Two qubits with ZZ coupling, and two modes with longitudinal and transverse coupling

With Pauli matrices X, Y, Z and untruncated oscillators a and b, in units of a's quantum,
H = 0.5Z₁ + Z₂ + 0.25Z₁Z₂ + a†a + 1.5b†b + 0.6Z₁(a + a†) + 0.4(X₁ + X₂)(b + b†).
Bound the ground energy E from below, by sums of squares and by constraints on the ground state's moments.

Bounds are rounded outwards (lower ones down, upper ones up). Gaps and percentages come from the printed numbers, unless stated otherwise.

H is real and commutes with Z₁Z₂(−1)^(b†b). A Ritz state with up to 8 quanta gives E ≤ −1.72715726, which is S ≈ 0.477 below the uncoupled level at −1.250. Dropping the squares A†A with A = 0.6Z₁ + a and 1.5A†A with A = (4/15)(X₁ + X₂) + b leaves −43/75 + 0.5Z₁ + Z₂ − (16/75)X₁X₂ + 0.25Z₁Z₂, so E ≥ −1.8385, a gap of 0.23 S.

Any other squares A†A may be dropped too, if what remains acts on the qubits alone. Letting A combine a, a†, b, b† and qubit operators of the same symmetry gives −1.7596, closing 71% of that gap. Further terms in A, the best pair first, with the runners-up in brackets:
iY₁b and iY₁b†: −1.7327, 95% closed (in their place, the pair with iY₁a would reach about −1.7327 and that with X₁b −1.7340).
Z₁a and Z₁a†: −1.7296, 98% closed (in their place, the pair with Z₁Z₂a would reach about −1.7304 and that with X₁Z₂b −1.7310).
X₁Z₂b and X₁Z₂b†: −1.7285, 99% closed (in their place, the pair with Z₁X₂b would reach about −1.7285 and that with Z₁Z₂b −1.7286).

Pruned and rounded, such a certificate is H = R + Σ Qᵢⱼvᵢ†vⱼ, with Q positive semidefinite and given by its lower triangle:
v = (1, Z₁, iY₁X₂, Y₁Y₂, a, a†, Z₁a, Z₁a†, iY₁b, iY₁b†),
Q = [0.045; 0.091, 0.533; −0.012, 0.009, 0.427; −0.009, −0.014, 0.375, 0.358; 0.009, 0.502, −0.002, 0.012, 0.807; 0.037, 0.125, −0.002, −0.012, 0.057, 0.042; −0.062, −0.155, 0.003, −0.003, −0.035, −0.058, 0.117; 0.035, 0.109, −0.003, −0.003, 0.058, 0.035, −0.057, 0.034; 0.02, 0.302, 0.308, 0.095, 0.019, 0.111, −0.023, 0.037, 1.448; 0.02, 0.098, 0.092, 0.095, 0.111, 0.019, −0.037, 0.023, 0, 0.052].
Expanding reproduces H's terms with oscillators, for example:
Z₁a: −0.062 + 0.035 + 0.502 + 0.125 = 0.6
X₁b: 0.302 + 0.098 = 0.4
X₂b: 0.308 + 0.092 = 0.4
a†a: 0.807 + 0.042 + 0.117 + 0.034 = 1
b†b: 1.448 + 0.052 = 1.5
a: 0.009 + 0.037 − 0.155 + 0.109 = 0
iY₁b: 0.02 − 0.02 = 0
iY₂b: 0.095 − 0.095 = 0
X₁X₂a: 0.003 − 0.003 = 0
iX₁Y₂a: −0.003 + 0.003 = 0
What remains is R = −1.491 + 0.248Z₁ + 0.25Z₂ − 0.018(X₁X₂ − Y₁Y₂) + 0.25Z₁Z₂, whose lowest eigenvalue gives E ≥ −1.743. This short version closes 86% of the first gap.

Allowing every A that is linear in the oscillators is the same as minimizing ⟨H⟩ over moments of degree 2 with all ⟨A†A⟩ ≥ 0, and gives −1.72812. An eigenstate also has ⟨[H, O]⟩ = 0, which that optimum violates. Of the most violated cases, these four gain most, with shares from unrounded bounds:
[H, Z₁a] = −0.6 − Z₁a − 0.8i(Y₁ab + Y₁b†a) has the mean 0.0063. Imposed alone, it closes 3.3% of what is left.
[H, Z₁Z₂a] = −0.6Z₂ − Z₁Z₂a − 0.8i(Y₁Z₂ab + Y₁Z₂b†a + Z₁Y₂ab + Z₁Y₂b†a) has the mean −0.0066. Imposed alone, it closes 3.0% of what is left.
[H, X₁X₂a] = 0.6iY₁X₂ − X₁X₂a + 2iX₁Y₂a + iY₁X₂a + 1.2i(Y₁X₂a² + Y₁X₂a†a) has the mean −0.0064. Imposed alone, it closes under 1% of what is left.
[H, Y₁Y₂a] = −0.6iX₁Y₂ − iX₁Y₂a − 2iY₁X₂a − Y₁Y₂a − 1.2i(X₁Y₂a² + X₁Y₂a†a) + 0.8i(Y₁Z₂ab + Y₁Z₂b†a + Z₁Y₂ab + Z₁Y₂b†a) has the mean 0.0053. Imposed alone, it closes under 1% of what is left.
A ground state has ⟨O†[H, O]⟩ ≥ 0 as well, since O cannot lower its energy. The cases that limit the fourth moments are
O = a²: ⟨1.2Z₁a†²a + 2a†²a²⟩ ≤ 0.
O = ab: ⟨0.4(X₁a†b†a + X₂a†b†a) + 0.6Z₁a†b†b + 2.5a†b†ab⟩ ≤ 0.
O = b²: ⟨0.8(X₁b†²b + X₂b†²b) + 3b†²b²⟩ ≤ 0.

In the table O runs over the products whose commutator fits the degree, and ⟨Oᵢ†[H, Oⱼ]⟩ is a positive matrix.
constraints | moments | lower bound | gap/S | time
degree 2: squares | 65 | −1.72812 | 0.0020 | 20 ms
and [H, O] | 65 | −1.72755 | 8.2e-4 | 20 ms
and O†[H, O] | 65 | −1.72755 | 8.2e-4 | 50 ms
degree 4: squares alone | 291 | −1.72812 | 0.0020 | 0.3 s
and O†[H, O] for O = a², ab, b² | 291 | −1.727202 | 9.4e-5 | 0.2 s
and [H, O] | 291 | −1.7271668 | 2.0e-5 | 0.3 s
and O†[H, O] | 291 | −1.72715727 | 2.1e-8 | 1 s
Squares of degree 4 alone gain nothing, as their quartic terms cannot cancel. The solver's residuals are bounded with the ground state's ‖aᵏψ‖ ≤ 0.6ᵏ and ‖bᵏψ‖ ≤ (8/15)ᵏ, which follow from taking those powers for O. Maximizing ⟨H⟩ under the last row's constraints gives E ≤ −1.7271571 with no trial state.

With ⟨H⟩ held below the Ritz bound, the sixth row encloses these moments of the equal mixture of ground states:
moment | first row's optimum (uncertified) | proved
⟨Z₁⟩ | −0.946 | [−0.9504, −0.9502]
⟨Z₂⟩ | −0.955 | [−0.9555, −0.9553]
⟨Z₁Z₂⟩ | 0.908 | [0.9121, 0.9123]
⟨Z₁a⟩ | −0.561 | [−0.5592, −0.5590]
⟨X₁b⟩ | −0.165 | [−0.1624, −0.1623]
⟨X₂b⟩ | −0.164 | [−0.1632, −0.1630]
⟨a²⟩ | 0.336 | [0.3354, 0.3355]
⟨a†a⟩ | 0.329 | [0.3284, 0.3285]
⟨b†b⟩ | 0.053 | [0.0521, 0.0522]